Lehmann's bounds on four ¹A₁ levels of He₄⁶⁺ (triangle with a tail, R = 1.25 bohr)

Two electrons move in the continuum around fixed nuclei: He(1), He(2) and He(3) form an equilateral triangle of side R, and He(4) is a distance R beyond He(3), on the line from the triangle's centre, where R = 1.25. In atomic units Ĥ = h₁ + h₂ + 1/r₁₂, with h = −∇²/2 − 2/r_He(1) − 2/r_He(2) − 2/r_He(3) − 2/r_He(4). Energies omit the nuclear repulsion, 4·4/1.25 + 2·4/2.415 ≈ 16.113. The point group is C2v, with He(1) at (0, 0.63, −0.85), He(2) at (0, −0.63, −0.85), He(3) at (0, 0, 0.23) and He(4) at (0, 0, 1.48). In the sector ¹A₁ (totally symmetric), the levels are E₀ ≤ E₁ ≤ …, with each multiplet counted once. Enclose the lowest few together.

Energy bounds are rounded outwards (lower ones and ρ down, upper ones up), and certified gaps are rounded up. Heights above E₀ and their percentages come from the printed bounds.

The states of h below −2.16 are counted by the eigenvalues above 1 of its Birman–Schwinger kernel. Expanding that in 1540 Sturmians, with a bound on the rest, shows that eigenvalue number 17 is at most 0.965, so there are only 16: 8×a₁ + 4×b₂ + 3×b₁ + a₂. Gaussian orbitals |i⟩ approximate those, and 2×b₂ + 4×a₁ + b₁ + a₂ more allow for correlation. Bounds on their residuals prove h ≥ Σ eᵢ|i⟩⟨i| − 2.16(1 − P), where P projects on all 24. These are the main ones used below, with their radius about the centre of charge, their mean inverse distance from each kind of centre (which shows where they sit) and their e:

orbital | √⟨r²⟩ | ⟨1/r_He(1)⟩ | ⟨1/r_He(3)⟩ | ⟨1/r_He(4)⟩ | e
1a₁ | 0.879 | 1.15 | 1.69 | 0.65 | −7.102
2a₁ | 1.21 | 1.02 | 1.24 | 1.06 | −5.795
1b₂ | 1.25 | 1.49 | 0.83 | 0.44 | −5.159
3a₁ | 1.50 | 0.67 | 1.18 | 1.68 | −4.667
4a₁ | 1.8 | 0.64 | 0.72 | 0.54 | −3.200

Without repulsion a configuration has its bare energy, the sum of its e. A state with an electron outside P is only known to lie above −7.102 − 2.16 = −9.262, a ceiling on every bound from these orbitals. Bazley's projection restores part of the repulsion: by Cauchy–Schwarz, 1/r₁₂ is at least the operator that is (Q r₁₂ Q)⁻¹ on a set Q of configurations and 0 elsewhere, so that replacement lowers every level.

Alone in Q, a configuration is lifted by 1/⟨r₁₂⟩, which is less than its true ⟨1/r₁₂⟩, while the others stay at their bare energies. The lowest few are:

sector | configuration | bare | ⟨r₁₂⟩ | bare + 1/⟨r₁₂⟩ | ⟨1/r₁₂⟩
¹A₁ | (1a₁)² | −7.102 − 7.102 = −14.204 | 1.102 | −13.30 | 1.19
¹A₁ | 1a₁ 2a₁ | −7.102 − 5.795 = −12.897 | 1.134 | −12.02 | 1.19
¹A₁ | 1a₁ 3a₁ | −7.102 − 4.667 = −11.769 | 1.623 | −11.15 | 0.933
¹A₁ | (2a₁)² | −5.795 − 5.795 = −11.590 | 1.536 | −10.94 | 0.925
¹A₁ | 2a₁ 3a₁ | −5.795 − 4.667 = −10.462 | 1.320 | −9.70 | 1.11
¹A₁ | (1b₂)² | −5.159 − 5.159 = −10.318 | 1.338 | −9.57 | 1.06
¹A₁ | 1a₁ 4a₁ | −7.102 − 3.200 = −10.302 | 1.855 | −9.76 | 0.707

That projection supplies a ρ ≤ Eₙ. Take the lowest n Ritz functions ψ of K correlated Gaussians, with upper bounds λ and residuals r = (Ĥ − λ)ψ. If their matrix of (Ĥ − x)(Ĥ − ρ) has k negative eigenvalues, then at least k levels lie between x and ρ, so Eₙ₋ₖ > x. That is Lehmann's bound. Even with half its kinetic energy, h is certified to stay above −9.5. So with T the electrons' kinetic energy and any s > 0, Ĥ + c ≥ (T + s)/2 for c = 19 + s/2. Dividing the product by Ĥ + c gives a weighted bound, in which (ρ + c)μ takes the place of ‖r‖² when x is near λ, for a certified μ ≥ 2⟨r|(T + s)⁻¹|r⟩. For comparison, "one by one" estimates the gap from applying that to single functions from the top down, each taking as its ρ the better of the result for the level above and Bazley's bound on it.

¹A₁ has 12·13/2 (a₁⊗a₁) + 6·7/2 (b₂⊗b₂) + 4·5/2 (b₁⊗b₁) + 2·3/2 (a₂⊗a₂) = 112 configurations. With Q made from the lowest orbitals:

orbitals | size of Q | E₀ ≥ | E₁ ≥ | E₂ ≥ | E₃ ≥ | E₄ ≥
1 | 1 | −13.297 | −12.897 | −11.769 | −11.590 | −10.462
2 | 3 | −13.272 | −12.012 | −11.769 | −10.894 | −10.462
3 | 4 | −13.257 | −12.003 | −11.769 | −10.892 | −10.462
4 | 7 | −13.229 | −11.987 | −11.063 | −10.797 | −10.302
6 | 10 | −13.223 | −11.981 | −11.061 | −10.792 | −10.302
9 | 21 | −13.206 | −11.955 | −11.048 | −10.780 | −9.832
16 | 53 | −13.196 | −11.946 | −11.025 | −10.759 | −9.732
20 | 81 | −13.181 | −11.925 | −11.013 | −10.747 | −9.701
24 | 112 | −13.168 | −11.910 | −10.976 | −10.729 | −9.699

Take n = 4, ρ = −9.699, s = 5 and c = 21.5. In brackets is each Ritz value's gap to its weighted lower bound, with both rounded outwards:

K | λ₀ | λ₁ | λ₂ | λ₃ | seconds
8 | −12.922 (4.033) | −11.644 (2.753) | −10.589 (3.156) | −10.175 (2.741) | 0.7
16 | −13.054 (0.400) | −11.765 (1.311) | −10.801 (1.799) | −10.527 (1.663) | 1.4
32 | −13.092 (0.126) | −11.833 (0.239) | −10.868 (0.581) | −10.627 (0.784) | 3.2
64 | −13.106 (0.025) | −11.849 (0.053) | −10.896 (0.112) | −10.657 (0.161) | 8.9
128 | −13.1090 (0.0041) | −11.8536 (0.0086) | −10.901 (0.020) | −10.663 (0.030) | 26
256 | −13.10943 (0.00057) | −11.8542 (0.0012) | −10.9018 (0.0030) | −10.6640 (0.0042) | 93

At K = 256, the certified gaps compare with the estimates from the matrix's diagonal alone:

level | ‖r‖²/(ρ − λ) | unweighted gap | μ(ρ + c)/(ρ − λ) | weighted gap | one by one
E₀ | 0.596/3.41043 ≈ 0.17 | 0.18 | 0.000161·11.801/3.41043 ≈ 0.00056 | 0.00057 | 0.0012
E₁ | 0.649/2.1552 ≈ 0.30 | 0.31 | 0.000212·11.801/2.1552 ≈ 0.0012 | 0.0012 | 0.0024
E₂ | 0.756/1.2028 ≈ 0.63 | 0.63 | 0.000292·11.801/1.2028 ≈ 0.0029 | 0.0030 | 0.014
E₃ | 0.761/0.9650 ≈ 0.79 | 0.79 | 0.000335·11.801/0.9650 ≈ 0.0041 | 0.0042 | 0.0041

level | leading configurations (uncertified) | best enclosure | height above E₀
E₀ | (1a₁)² 97% | [−13.11000, −13.10943] | —
E₁ | 1a₁ 2a₁ 90%, 1a₁ 3a₁ 6% | [−11.8554, −11.8542] | [1.25403, 1.25580] (±0.071%)
E₂ | 1a₁ 3a₁ 64%, (2a₁)² 23% | [−10.9048, −10.9018] | [2.20463, 2.20820] (±0.081%)
E₃ | (2a₁)² 71%, 1a₁ 3a₁ 24% | [−10.6682, −10.6640] | [2.44123, 2.44600] (±0.098%)